Consistent marginals for the spin-3/2 compass–Heisenberg J₁–J₂ chain

Each site n ∈ ℤ has a spin Sₙ of length 3/2 (ħ = 1), and

H = Σₙ [Sₙ·Sₙ₊₁ + 0.5 (SˣₙSˣₙ₊₁ + SᶻₙSᶻₙ₊₂) + Sₙ·Sₙ₊₂].

Bound the ground-state energy per site, e, by requiring a cluster's density matrix to look translation invariant.

Gaps and percentages come from the printed, rounded numbers.

On S₁S₂S₃, sharing each term equally among its copies gives

K = (1/2) (S₁·S₂ + S₂·S₃ + Sᶻ₁Sᶻ₃) + (1/4) (Sˣ₁Sˣ₂ + Sˣ₂Sˣ₃) + S₁·S₃,

whose translates add up to H. The sectors of K begin at −4.8371 for even parity of the number of steps down from all spins up and −4.8371 for odd. So e ≥ −4.838 (bounds are verified and rounded outwards). Averaged over translations, the true state has the same reduced density matrix (marginal) on S₁S₂ and S₂S₃, and minimizing ⟨K⟩ under that condition raises the bound to −4.689. To see what matters, each row below requires one more operator to have the same mean on all its copies in the cluster. Each was picked for its gain and simplicity, from up to 13 tried at that step. Any last rows that gained almost nothing are left out.

operator | copies' means in the previous optimal density matrix | e ≥ | part of the full gain so far
(Sᶻₙ)² | 1.61, 0.79, 1.61 | −4.711 | 85%
(Sˣₙ)² | 1.14, 1.50, 1.14 | −4.690 | 99%

The multipliers of these conditions add terms that cancel between translates. Rounded, they give the certificate

K′ = 0.5 S₁·S₂ + 0.5 S₂·S₃ + 0.25 Sˣ₁Sˣ₂ + 0.25 Sˣ₂Sˣ₃ + S₁·S₃ + 0.5 Sᶻ₁Sᶻ₃ + 0.1 (Sᶻ₁)² − 0.2 (Sᶻ₂)² + 0.1 (Sᶻ₃)² − 0.05 (Sˣ₁)² + 0.1 (Sˣ₂)² − 0.05 (Sˣ₃)².

The sectors of K′ begin at −4.691 for even parity and −4.691 for odd. So e ≥ −4.691. The last row's −4.690 uses the multipliers before rounding, and the full −4.689 uses all the conditions, in separate certificates.

On S₁…S₄, equal shares give −5.122, and equal marginals on S₁S₂S₃ and S₂S₃S₄ give −4.457.

operator | copies' means in the previous optimal density matrix | e ≥ | part of the full gain so far
Sₙ·Sₙ₊₁ | −2.59, 2.15, −2.59 | −4.499 | 94%
SˣₙSˣₙ₊₁ | −0.24, 0.18, −0.24 | −4.480 | 97%

Rounded, the multipliers of these conditions give

K″ = 0.25 S₁·S₂ + 0.5 S₂·S₃ + 0.25 S₃·S₄ + 0.1 Sˣ₁Sˣ₂ + 0.3 Sˣ₂Sˣ₃ + 0.1 Sˣ₃Sˣ₄ + 0.5 S₁·S₃ + 0.5 S₂·S₄ + 0.25 Sᶻ₁Sᶻ₃ + 0.25 Sᶻ₂Sᶻ₄.

The sectors of K″ begin at −4.500 for even parity and −4.463 for odd. So e ≥ −4.500. The last row's −4.480 uses the multipliers before rounding, and the full −4.457 uses all the conditions, in separate certificates.

Matrix-product states of bond dimension χ give e ≤ −3.682 (χ = 2), −3.822 (χ = 4), −3.842 (χ = 8), −3.845 (χ = 16) and −3.846 (χ = 32). The best product state found has −3.375, so the correlation energy is about 0.471. The table's three lower bounds impose no condition, equal means for the terms of H, and equal marginals. The gap from the third to −3.846 is given relative to the correlation energy.

cluster | states | no condition | terms of H | marginals | gap | time
S₁S₂S₃ | 64 | −4.838 | −4.838 | −4.689 | 179% | 0.4 s
S₁…S₄ | 256 | −5.122 | −4.480 | −4.457 | 130% | 0.9 s

Hence −4.457 ≤ e ≤ −3.846. The lower bound comes from the marginals on S₁…S₄, by a separate certificate that is not printed. On S₁…S₄, operators outside H close 4% of the gap left at −4.480.

uncertified mean | optimum on 3 spins | on 4 | trial state
Sₙ·Sₙ₊₁ | −1.215 | −0.001 | −0.258
SˣₙSˣₙ₊₁ | −0.403 | −0.001 | −0.142
Sₙ·Sₙ₊₂ | −2.763 | −3.670 | −2.576
SᶻₙSᶻₙ₊₂ | −1.017 | −1.570 | −1.884
(Sᶻₙ)² | 1.327 | 1.570 | 1.982
(Sˣₙ)² | 1.216 | 1.091 | 0.908

The optimum has entropy 1.14 bits on S₁S₂S₃ but 3.02 on S₁S₂, a drop that no translation-invariant state can have. On S₁…S₄ the drop is 1.9 bits.

With coefficient g on O = SᶻₙSᶻₙ₊₂, equal marginals within S₁S₂S₃ and freshly optimized trial states with χ ≤ 16 give:

g | e ≥ | e ≤ | product state | gap | ⟨O⟩ at the optimum | in the trial state
0.25 | −4.443 | −3.404 | −2.923 | 216% | −0.962 | −1.588
0.5 | −4.689 | −3.845 | −3.375 | 180% | −1.017 | −1.887
0.75 | −5.001 | −4.334 | −3.938 | 168% | −1.449 | −2.008
1 | −5.399 | −4.845 | −4.500 | 161% | −1.707 | −2.074
1.5 | −6.321 | −5.901 | −5.625 | 152% | −1.944 | −2.141